Free energy of the Ising model with couplings of both signs in a field on the honeycomb lattice with second neighbours

The infinite honeycomb lattice with second neighbours has sites A and B in each cell (x,y). With a bare letter meaning cell 0, the bonds of type 1 are the translates of A–B, A–B(−1,0) and A–B(0,−1); those of type 2 are the translates of A–A(1,0), A–A(0,1), A–A(1,−1), B–B(1,0), B–B(0,1) and B–B(1,−1). Each site has a spin + or −, and δᵢⱼ is 1 for equal spins and 0 otherwise, while uᵢ is 1 for + and 0 for −. The Boltzmann weight has a factor (2/5)^δᵢⱼ for each bond of type 1, (11/10)^δᵢⱼ for each bond of type 2 and (4/3)^uᵢ for each site. Up to a shift of the energy's zero, that is H = −ΣJσᵢσⱼ − hΣσᵢ with βJ₁ = −0.458, βJ₂ = 0.048 and βh = 0.144. Z sums these weights on a box of N sites with free boundaries. Bound p = lim (ln Z)/N, which is −βf per site.

Bounds are rounded outwards (lower ones down, upper ones up). Gaps and percentages come from the printed numbers, unless stated otherwise.

Give the states +, − independent probabilities (22/23, 1/23) on A; (1/16, 15/16) on B. By Gibbs–Bogoliubov, p is at least any state's entropy plus its mean log weight, here 0.2063 + 0.1508 ln(2/5) + 2.6995 ln(11/10) + 0.5095 ln(4/3), so p ≥ 0.4719.

Order the sites by y, then x, then letter, and write the weight as a product of one factor W per site, which depends on that site and on a few earlier ones, its shield. Summing over the last site turns its W into a number R(shield), and so on backwards, so each site multiplies Z by between min R and max R. Moving a positive factor from some sites in one W to their translates in another leaves p unchanged, and can make R more even. Each site is numbered 0, and its shield 1, 2, … is the first k of its list, but always includes those before the semicolon, with which it interacts.
A: B(−1,0), A(−1,0), A(1,−1), B(0,−1), A(0,−1); B(1,−1), A(2,−1), B(2,−1), B(−2,0), A(3,−1), B(3,−1)
B: A, B(−1,0), B(1,−1), B(0,−1); A(2,−1), B(2,−1), A(1,−1), A(3,−1), A(−1,0), B(3,−1), B(−2,0)

With nothing moved, only the sites that interact with site 0 matter.
A: W = (2/5)^(δ₀₁ + δ₀₄) · (11/10)^(δ₀₂ + δ₀₃ + δ₀₅) · (4/3)^u₀. The 32 sums run from R(+−−−−) = 0.5333 + 0.5324 ≈ 1.066 to R(−++−+) = 1.775 + 0.160 = 1.935.
B: W = (2/5)^δ₀₁ · (11/10)^(δ₀₂ + δ₀₃ + δ₀₄) · (4/3)^u₀, so R(++++) = 0.710 + 1 = 1.710, R(+++−) = R(++−+) = R(+−++) = 1.745, R(++−−) = R(+−+−) = R(+−−+) = 1.797, R(+−−−) = 1.864, R(−+++) = 1.775 + 0.400 = 2.175, R(−++−) = R(−+−+) = R(−−++) = 2.053, R(−+−−) = R(−−+−) = R(−−−+) = 1.951, R(−−−−) = 1.866.
Hence, rounding outwards, 1.065 × 1.709 ≤ e^(2p) ≤ 1.935 × 2.175, and 0.299 ≤ p ≤ 0.719.

At k = 4, move factors from 1,4 of A to 0,3 of B; 4,5 of A to 0,1 of B; 1,4 of B to 0,4 of A; 1 of A to 0 of B and 4 of A to 0 of B.
A: W = (2/5)^(δ₀₁ + δ₀₄) · (11/10)^(δ₀₂ + δ₀₃ + δ₀₅) · (4/3)^u₀ · (5/7)^δ₁₄ · (13/12)^δ₄₅ · (33/34)^δ₀₄ · (9/8)^u₁ · (8/7)^u₄. The 32 sums run from R(−−−−+) = 1.048 + 0.134 = 1.182 to R(+−−++) = 0.2266 + 1.2038 ≈ 1.430.
B: W = (2/5)^δ₀₁ · (11/10)^(δ₀₂ + δ₀₃ + δ₀₄) · (4/3)^u₀ · (7/5)^δ₀₃ · (12/13)^δ₀₁ · (34/33)^δ₁₄ · (8/9)^u₀ · (7/8)^u₀, so R(++++) = 1.765, R(+++−) = 0.649 + 1.100 = 1.749, R(++−+) = 2.064, R(++−−) = 2.115, R(+−++) = 1.802, R(+−+−) = 1.800, R(+−−+) = 2.179, R(+−−−) = 2.246, R(−+++) = 1.9324 + 0.3692 ≈ 2.302, R(−++−) = 2.228, R(−+−+) = 1.823, R(−+−−) = 1.820, R(−−++) = 2.163, R(−−+−) = 2.106, R(−−−+) = 1.766, R(−−−−) = 1.777.
Hence, rounding outwards, 1.181 × 1.748 ≤ e^(2p) ≤ 1.431 × 2.302, and 0.362 ≤ p ≤ 0.597.

Next, arbitrary moved factors are optimized for each side separately, the lower one by a local search. The upper bound is then the Markov entropy decomposition, which replaces the entropy per site by that of a site given its shield. Gaps are relative to Δ = p − 0.2927, the gain over uniformly random states, which is 0.208 at the midpoint of the best bounds.
k | shield states | p ≥ | p ≤ | gap/Δ | time
4 | 48 | 0.487 | 0.554 | 32% | 0.2 s
5 | 64 | 0.488 | 0.549 | 29% | 0.2 s
6 | 128 | 0.491 | 0.523 | 15% | 0.3 s
7 | 256 | 0.492 | 0.520 | 13% | 0.4 s
8 | 512 | 0.493 | 0.515 | 11% | 0.8 s
9 | 1,024 | 0.493 | 0.514 | 10% | 2 s
10 | 2,048 | 0.493 | 0.511 | 8.7% | 9 s
11 | 4,096 | 0.494 | 0.507 | 6.3% | 72 s

Adding B(1,−1) for A and B(2,−1) for B at k = 6 divides the gap by 1.9, while adding B(−2,0) for A and A(−1,0) for B at k = 9 removes 4.5% of it. The Bethe approximation, 0.4868, lies 3.5% of Δ below the best lower bound. At k = 8, the upper bound is 0.719 with nothing moved, 0.618 with one-site factors, 0.518 with pairs and 0.515 with triples, as with all factors. Leaving one site that doesn't interact with site 0 out of a k = 8 shield raises the unrounded upper bound by these shares of Δ: for A, B(1,−1) 9.4%, A(2,−1) 0.70%, B(2,−1) 2.1%; for B, A(2,−1) 2.1%, B(2,−1) 5.7%, A(1,−1) 1.7%, A(3,−1) 0.27%.

The local distribution that attains the k = 11 upper bound has, uncertified, ⟨δᵢⱼ⟩ = 0.176 on type 1, ⟨δᵢⱼ⟩ = 0.766 on type 2 and ⟨uᵢ⟩ = 0.516, against 0.101, 0.900 and 0.510 in the product state. With the weight (4/3)^(uᵢ) changed to w^(uᵢ), w = 1 gives p ≤ 0.361 and w = 16/9 gives p ≤ 0.658. As p is convex in ln w, with slope ⟨uᵢ⟩, chords to p ≥ 0.494 prove 0.46 ≤ ⟨uᵢ⟩ ≤ 0.58, averaged over sites.